Gap of a frustration-free condensate with 5 modes

N bosons with annihilators a, b, c, d, e have the Hamiltonian H/N, where H = B₁†B₁ + 2B₂†B₂ + B₃†B₃ and
B₁ = ac − 2b²
B₂ = ae − 2bd
B₃ = be − cd
Bound the least nonzero level Δ as N → ∞.

All bounds are rounded outwards (lower ones down, upper ones up). The percentage width comes from the printed bounds.

H is a sum of positive terms hᵢⱼ, one for each pair of particles. On monomials in the creation operators it acts by differentiation, and is an integer matrix. It conserves n(b) + 2n(c) − n(d) and n(b) + 2n(c) + n(e). Two particles: H = [[1,−4], [−2,8]] on ac,b²; H = [[2,−4], [−4,8]] on ae,bd; H = [[1,−1], [−1,1]] on be,cd; and H = 0 on any other pair. So a pair term has norm 10.

Upper bounds. A condensate φ on which every B vanishes has zero energy. Move one boson to an eigenvector of the weighted sum of ∇B∇Bᵀ/|φ|². That state is an eigenstate of H/N up to an error of order 1/√N, so each nonzero eigenvalue x is at least Δ. A search for condensates with low x gave these examples. By amplitudes a:b:c:d:e,
1:0:0:0:0 has [[0,0,0,0,0], [0,0,0,0,0], [0,0,1,0,0], [0,0,0,0,0], [0,0,0,0,2]], x³(x − 1)(x − 2) = 0, so Δ ≤ 1.
0:0:1:0:0 has [[1,0,0,0,0], [0,0,0,0,0], [0,0,0,0,0], [0,0,0,1,0], [0,0,0,0,0]], x³(x − 1)² = 0, so Δ ≤ 1.
0:0:0:1:0 has [[0,0,0,0,0], [0,8,0,0,0], [0,0,1,0,0], [0,0,0,0,0], [0,0,0,0,0]], x³(x − 1)(x − 8) = 0, so Δ ≤ 1.
0:0:0:0:1 has [[2,0,0,0,0], [0,1,0,0,0], [0,0,0,0,0], [0,0,0,0,0], [0,0,0,0,0]], x³(x − 1)(x − 2) = 0, so Δ ≤ 1.
0:0:0:2:3 has [[18,−24,0,0,0], [−24,41,−6,0,0], [0,−6,4,0,0], [0,0,0,0,0], [0,0,0,0,0]]/13, x³(169x² − 819x + 362) = 0, so Δ ≤ (63 − √2521)/26 ≤ 0.4920.
2:1:1:6:6 has [[73,−148,2,−24,24], [−148,340,−44,42,−42], [2,−44,40,6,−6], [−24,42,6,9,−9], [24,−42,−6,−9,9]]/78, x³(338x² − 2041x + 1161) = 0, so Δ ≤ 0.6358.

Lower bounds. H² sums products of pair terms that coincide (≥ 0), share one particle (T) or are disjoint (R ≥ 0). If T + tR ≥ κH for n particles and some fixed t, averaging over the n-subsets of N particles gives T + tR(n − 3)/(N − 3) ≥ κH(N − 2)/(n − 2). For large N the left side is at most H², so Δ ≥ κ/(n − 2). For n = 3, κ is the least generalized eigenvalue away from the zero mode. On the classes of connected states on which H acts, leaving out repeated spectra:
a²c,ab²: H = [[2,−4], [−4,8]], T = [[2,−4], [−4,8]], κ = 1
a²e,abd: H = [[4,−4], [−8,8]], T = [[8,−8], [−16,16]], κ = 2
abc,b³: H = [[1,−12], [−2,24]], T = [[16,−192], [−32,384]], κ = 16
abe,acd,b²d: H = [[3,−1,−8], [−1,2,−4], [−4,−2,24]], T = [[20,13,−132], [13,2,−60], [−66,−30,384]], 5κ² − 72κ − 129 = 0, κ = (36 − √1941)/5
ace,b²e,bcd: H = [[3,−4,−4], [−2,10,−1], [−4,−2,9]], T = [[4,−8,−4], [−4,34,−9], [−4,−18,17]], 11κ² − 55κ + 52 = 0, κ = (55 − √737)/22
ade,bd²: H = [[2,−8], [−4,16]], T = [[16,−64], [−32,128]], κ = 8
ae²,bde,cd²: H = [[4,−4,0], [−8,9,−2], [0,−1,2]], T = [[8,−12,8], [−24,33,−18], [8,−9,2]], κ² − 3κ − 6 = 0, κ = (3 − √33)/2
That proves nothing.
For n = 4, t = 1, κ is the least generalized eigenvalue away from the zero mode. On the worst classes of connected states on which H acts, leaving out repeated spectra:
a³c,a²b²: H = [[3,−4], [−6,8]], T + R = [[6,−8], [−12,16]], κ = 2
a²be,a²cd,ab²d: H = [[5,−1,−8], [−1,3,−4], [−8,−4,24]], T + R = [[48,26,−148], [26,6,−64], [−148,−64,424]], 7κ² − 113κ − 194 = 0, κ = −1.565
a²c²,ab²c,b⁴: H = [[4,−4,0], [−8,9,−24], [0,−2,48]], T + R = [[12,−16,96], [−32,80,−1152], [16,−96,1920]], κ² − 43κ + 112 = 0, κ = (43 − √1401)/2
a²e²,abde,acd²,b²d²: H = [[8,−4,0,0], [−16,11,−2,−16], [0,−1,3,−4], [0,−4,−2,40]], T + R = [[48,−36,8,64], [−144,149,8,−648], [16,4,6,−120], [64,−162,−60,1280]], 7κ³ − 267κ² + 1212κ + 2252 = 0, κ = −1.406
abce,ac²d,b³e,b²cd: H = [[4,−2,−12,−8], [−1,4,0,−4], [−2,0,27,−1], [−4,−4,−3,25]], T + R = [[43,20,−240,−132], [10,12,24,−72], [−40,8,534,−34], [−66,−72,−102,442]], 47κ³ − 1760κ² + 16434κ − 1148 = 0, κ = 0.07038
abe²,acde,b²de,bcd²: H = [[6,−1,−8,0], [−2,4,−4,−8], [−8,−2,26,−2], [0,−4,−2,18]], T + R = [[58,8,−172,24], [16,27,−52,−88], [−172,−26,516,−68], [24,−44,−68,196]], 51κ³ − 1571κ² + 11041κ − 1982 = 0, κ = 0.1843
ac²e,b²ce,bc²d: H = [[4,−4,−4], [−4,10,−2], [−4,−2,10]], T + R = [[10,−12,−8], [−12,44,−20], [−8,−20,36]], 6κ² − 45κ + 74 = 0, κ = (45 − √249)/12
ace²,b²e²,bcde,c²d²: H = [[5,−4,−4,0], [−2,12,−1,0], [−8,−4,10,−4], [0,0,−1,4]], T + R = [[16,−16,−16,16], [−8,76,−12,4], [−32,−48,56,−48], [8,4,−12,12]], 13κ³ − 166κ² + 536κ − 128 = 0, κ = 0.2592
ade²,bd²e,cd³: H = [[4,−8,0], [−8,17,−3], [0,−1,3]], T + R = [[40,−88,24], [−88,194,−54], [8,−18,6]], κ² − 12κ + 4 = 0, κ = 6 − 4√2
ae³,bde²,cd²e: H = [[6,−4,0], [−12,10,−2], [0,−2,2]], T + R = [[24,−24,8], [−72,68,−20], [24,−20,4]], κ² − 6κ − 8 = 0, κ = 3 − √17
That proves nothing.

Lower bounds on Δ as n grows. Knabe's version uses only the n-particle gap ε and the pair term's norm, and the other columns are κ/(n − 2):
n | largest matrix | gap ε of H ≥ | Knabe (ε − 10)/(n − 2) | t = 0 | t = 1 | t = 100 | seconds
3 | 3 | 2.184 | none | fails (≈ −1.6) | fails (≈ −1.6) | fails (≈ −1.6) | 0.02
4 | 4 | 2.596 | none | fails (≈ −0.78) | fails (≈ −0.78) | fails (≈ −0.78) | 0.05
5 | 6 | 3.134 | none | fails (≈ −0.39) | fails (≈ −0.37) | fails (≈ −0.35) | 0.07
7 | 9 | 4.08 | none | 0.0110 | 0.0400 | 0.0658 | 0.4
10 | 16 | 5.56 | none | 0.288 | 0.288 | 0.288 | 1
15 | 31 | 8.037 | none | 0.371 | 0.371 | 0.371 | 2

So 0.371 ≤ Δ ≤ 0.4920, a width of 25% of the upper bound. A worst state (uncertified) at n = 15, t = 100 has mean composition 2:1:4:28:65%, against 0:0:0:31:69% for the best condensate above.